Completing the square for a sextic single well

(a) A particle on the line has H = −d²/dx² + V with V = x⁶/2 + x³ + x²/2 − 4x (ħ²/2m = 1). E₀ is its lowest energy. Bound E₀ from below by factorizing H, and from above by a trial state.
(b) As in (a), with V = 9x⁶ + x³ + x²/2 − 4x.

Bounds are rounded outwards (lower ones down, upper ones up). Gaps, and the percentages by which bounds miss, come from the rounded numbers as printed.

(a) For real W(x), integrating ‖ψ′ + Wψ‖² by parts gives H = A†A + U, with A = d/dx + W and U = V + W′ − W². As A†A ≥ 0, E₀ ≥ inf U, and a number lies under U if the difference can be written with no negative term.

With W = ax², U = x⁶/2 − a²x⁴ + x³ + x²/2 + (2a − 4)x, and inf U is largest near a = 1.12. For W = 9x²/8,
  W′ = 9x/4 and W² = 81x⁴/64
  U = x⁶/2 − 81x⁴/64 + x³ + x²/2 − 7x/4
  U + 9/8 = x⁶/2 − 81x⁴/64 + x³ + x²/2 − 7x/4 + 9/8 = (x − 1)²[(x + 3/2)²[(1/2)(x − 1/2)² + 1/4] + (15/64)(x + 1)²] + (1/8)(x − 1/4)² + 5/128 ≥ 0
so E₀ ≥ −9/8 > −1.13.

With W = bx² + a, U = x⁶/2 − b²x⁴ + x³ + (1/2 − 2ab)x² + (2b − 4)x − a², and inf U is largest near a = −0.413 and b = 1.28. For W = 5x²/4 − 1/2,
  W′ = 5x/2 and W² = 25x⁴/16 − 5x²/4 + 1/4
  U = x⁶/2 − 25x⁴/16 + x³ + 7x²/4 − 3x/2 − 1/4
  U + 5/8 = x⁶/2 − 25x⁴/16 + x³ + 7x²/4 − 3x/2 + 3/8 = (x − 1/2)²[(x + 3/2)²[(1/2)(x − 1)² + 5/32] + (1/32)(x − 1/2)²] + (1/4)(x + 1/8)² ≥ 0
so E₀ ≥ −5/8 > −0.63.

With W = kx² + bx + a, U = x⁶/2 − k²x⁴ + (1 − 2bk)x³ + (−2ak − b² + 1/2)x² + (−2ab + 2k − 4)x + b − a², and inf U is largest near a = −1.04, b = 1.07 and k = 0.851. For W = 3x²/4 + 7x/6 − 13/12,
  W′ = 3x/2 + 7/6 and W² = 9x⁴/16 + 7x³/4 − 19x²/72 − 91x/36 + 169/144
  U = x⁶/2 − 9x⁴/16 − 3x³/4 + 55x²/72 + x/36 − 1/144
  U + 1/24 = (x − 1)²[(1/2)x²(x + 1)² + (7/16)(x + 1/7)² + 1/84] + (1/18)(x − 1/2)² ≥ 0
so E₀ ≥ −1/24 > −0.05.

Upper bound. The mean energy of any trial state is at least E₀. Take ψ = φ = e^(−5(x − 1/2)²/4), so that ψ′/φ = 5/4 − 5x/2. Averaging over the normalized φ², x is Gaussian with mean 1/2 and variance 1/5, so ⟨x⟩ = 1/2, ⟨x²⟩ = 9/20, ⟨x³⟩ = 17/40 and ⟨x⁶⟩ = 1237/1600. Then
  kinetic = ⟨25x²/4 − 25x/4 + 25/16⟩ = 45/16 − 25/8 + 25/16 = 5/4
  potential = ⟨x⁶/2 + x³ + x²/2 − 4x⟩ = 1237/3200 + 17/40 + 9/40 − 2 = −3083/3200
and E₀ ≤ 5/4 − 3083/3200 = 917/3200 < 0.29.

So −0.05 ≤ E₀ ≤ 0.29, a gap of 14% of the zero-point energy (2.42). Numerically (uncertified) E₀ ≈ 0.182. On the same scale the lower bounds −1.13, −0.63 and −0.05 miss it by 54%, 34% and 9.6%, and the upper by 4.5%. In the numerical state, and for the last W, ⟨A†A⟩ makes up 18% of E₀ + 1/24 and ⟨U + 1/24⟩ the other 82%.

(b) With W = ax², U = 9x⁶ − a²x⁴ + x³ + x²/2 + (2a − 4)x, and inf U is largest near a = 1.92. For W = 2x²,
  W′ = 4x and W² = 4x⁴
  U = 9x⁶ − 4x⁴ + x³ + x²/2
  U + 1/4 = 9x⁶ − 4x⁴ + x³ + x²/2 + 1/4 = (x + 7/12)²[9x²(x − 7/12)² + (17/8)(x − 71/204)² + 3901/19584] + (1/256)(x − 203/54)² + 3679/93312 ≥ 0
so E₀ ≥ −1/4 = −0.25.

With W = bx³ + ax, U = (9 − b²)x⁶ − 2abx⁴ + x³ + (−a² + 3b + 1/2)x² − 4x + a, and inf U is largest near a = 1.29 and b = 2.56. For W = 7x³/3 + 4x/3,
  W′ = 7x² + 4/3 and W² = 49x⁶/9 + 56x⁴/9 + 16x²/9
  U = 32x⁶/9 − 56x⁴/9 + x³ + 103x²/18 − 4x + 4/3
  U − 27/50 = (x − 1/2)²[(32/9)(x² + x/2 − 3/4)² + (8/9)(x − 7/16)² + 62/63] + (25/2016)(x + 31/50)² ≥ 0
so E₀ ≥ 27/50 = 0.54.

With W = kx³ + bx + a, U = (9 − k²)x⁶ − 2bkx⁴ + (1 − 2ak)x³ + (−b² + 3k + 1/2)x² − (2ab + 4)x + b − a², and inf U is largest near a = −0.530, b = 1.91 and k = 1.89. For W = 2x³ + 11x/6 − 1/2,
  W′ = 6x² + 11/6 and W² = 4x⁶ + 22x⁴/3 − 2x³ + 121x²/36 − 11x/6 + 1/4
  U = 5x⁶ − 22x⁴/3 + 3x³ + 113x²/36 − 13x/6 + 19/12
  U − 37/30 = (x − 1/3)²[5(x² + x/3 − 2/3)² + (4/9)(x + 29/24)² + 1/144] + (1/8)(x − 13/27)² + 1/810 ≥ 0
so E₀ ≥ 37/30 > 1.23.

Upper bound. Take ψ = φ = e^(−2(x − 1/4)²), so that ψ′/φ = 1 − 4x. Averaging over the normalized φ², x is Gaussian with mean 1/4 and variance 1/8, so ⟨x⟩ = 1/4, ⟨x²⟩ = 3/16, ⟨x³⟩ = 7/64 and ⟨x⁶⟩ = 331/4096. Then
  kinetic = ⟨16x² − 8x + 1⟩ = 3 − 2 + 1 = 2
  potential = ⟨9x⁶ + x³ + x²/2 − 4x⟩ = 2979/4096 + 7/64 + 3/32 − 1 = −285/4096
and E₀ ≤ 2 − 285/4096 = 7907/4096 < 1.94.

So 1.23 ≤ E₀ ≤ 1.94, a gap of 21% of the zero-point energy (3.33). Numerically (uncertified) E₀ ≈ 1.693. On the same scale the lower bounds −0.25, 0.54 and 1.23 miss it by 58%, 35% and 14%, and the upper by 7.4%. In the numerical state, and for the last W, ⟨A†A⟩ makes up 6% of E₀ − 37/30 and ⟨U − 37/30⟩ the other 94%.